Consistent marginals for the spin-(3/2, ½) Ising–Heisenberg two-leg ladder with a field along z

Each cell n ∈ ℤ has spins aₙ and bₙ of lengths 3/2 and ½ (ħ = 1), and

H = Σₙ [aₙ·aₙ₊₁ + bₙ·bₙ₊₁ + aᶻₙbᶻₙ − 0.5 (aᶻₙ + bᶻₙ)].

Bound the ground-state energy per cell, e, by requiring a cluster's density matrix to look translation invariant.

Gaps and percentages come from the printed, rounded numbers, unless stated otherwise.

On the consecutive sites a₁, b₁, a₂, b₂, a₃ (written a₁…a₃), sharing each term equally among its copies gives

K = (1/2) (a₁·a₂ + a₂·a₃ + aᶻ₁bᶻ₁ + aᶻ₂bᶻ₂) + b₁·b₂ − (1/6) (aᶻ₁ + aᶻ₂ + aᶻ₃) − (1/4) (bᶻ₁ + bᶻ₂),

whose translates add up to H. The lowest sectors of K begin at −3.773 for total Sᶻ = −½ (46 states), −3.939 for ½ (46) and −4.271 for 3/2 (38). So e ≥ −4.271 (bounds are verified and rounded outwards). Averaged over translations, the true state has the same reduced density matrix (marginal) on a₁b₁a₂ and a₂b₂a₃, and minimizing ⟨K⟩ under that condition raises the bound to −3.955. To see what matters, each row below requires one more operator to have the same mean on all its copies in the cluster. Each was picked for its gain and simplicity, from up to 13 tried at that step. Any last rows that gained almost nothing are left out.

operator | copies' means in the previous optimal density matrix | e ≥ | part of the full gain so far | lost if only this row is dropped (from unrounded values)
aᶻₙ | 1.31, −1.09, 1.28 | −4.030 | 76% | 1%
(aᶻₙ)² | 1.88, 1.62, 1.84 | −3.979 | 92% | 8%
aᶻₙbᶻₙ | −0.415, −0.389 | −3.974 | 94% | 2%
(aᶻₙ)²aᶻₙ₊₁ | −0.11, 0.07 | −3.969 | 96% | 1%
(aᶻₙ)³ | 0.104, 0.132, 0.108 | −3.967 | 96% | 0.7%

The multipliers of these conditions add terms that cancel between translates. Rounded, they give the certificate

K′ = 0.5 a₁·a₂ + 0.5 a₂·a₃ + b₁·b₂ + 0.1 aᶻ₁bᶻ₁ + 0.9 aᶻ₂bᶻ₂ − 0.36 aᶻ₂ − 0.14 aᶻ₃ − 0.25 bᶻ₁ − 0.25 bᶻ₂ + 0.12 (aᶻ₁)² − 0.22 (aᶻ₂)² + 0.1 (aᶻ₃)² − 0.12 (aᶻ₁)²aᶻ₂ + 0.12 (aᶻ₂)²aᶻ₃ − 0.12 (aᶻ₁)³ + 0.16 (aᶻ₂)³ − 0.04 (aᶻ₃)³.

The lowest sectors of K′ begin at −3.968 for total Sᶻ = −½, −3.9744 for ½ and −3.9754 for 3/2. So e ≥ −3.976. The last row's −3.967 uses the multipliers before rounding, and the full −3.955 uses all the conditions, in separate certificates.

Matrix-product states of bond dimension χ give e ≤ −3.631 (χ = 2), −3.704 (χ = 4), −3.732 (χ = 8) and −3.734 (χ = 16 to 32). The best product state found has −3.250, so the correlation energy is about 0.484. The table's three lower bounds impose no condition, equal means for the terms of H, and equal marginals. The gap from the third to −3.734 is given relative to the correlation energy.

best cluster tried of each length | states | no condition | terms of H | marginals | gap | time
a₁…b₂ | 64 | −4.650 | −4.650 | −4.650 | 189% | 0.08 s
a₁…a₃ | 256 | −4.271 | −3.993 | −3.955 | 46% | 0.2 s
b₁…a₄ | 512 | −4.270 | −3.935 | −3.808 | 15% | 0.7 s
b₁…b₄ | 1024 | −4.190 | −3.868 | −3.802 | 14% | 4 s

Hence −3.802 ≤ e ≤ −3.734. The lower bound comes from the marginals on b₁…b₄, by a separate certificate that is not printed. On b₁…b₄, operators outside H close 49% of the gap left at −3.868.

uncertified mean (a selection) | optimum on 5 spins | on 7 | trial state
aₙ·aₙ₊₁ | −2.938 | −2.880 | −2.766
bₙ·bₙ₊₁ | −0.615 | −0.396 | −0.362
aᶻₙbᶻₙ | −0.400 | −0.525 | −0.607
aᶻₙ | 0.002 | 0.00003 | 0.000
bᶻₙ | 0.000 | 0.000 | 0.000
(aᶻₙ)² | 1.597 | 1.723 | 1.900
(aᶻₙ)³ | 0.003 | −0.00002 | 0.000

The optimum has entropy 1.87 bits on a₁…a₃ but 2.84 on a₁b₁a₂, a drop that no translation-invariant state can have. On b₁…b₄ the drop is 0.66 bits.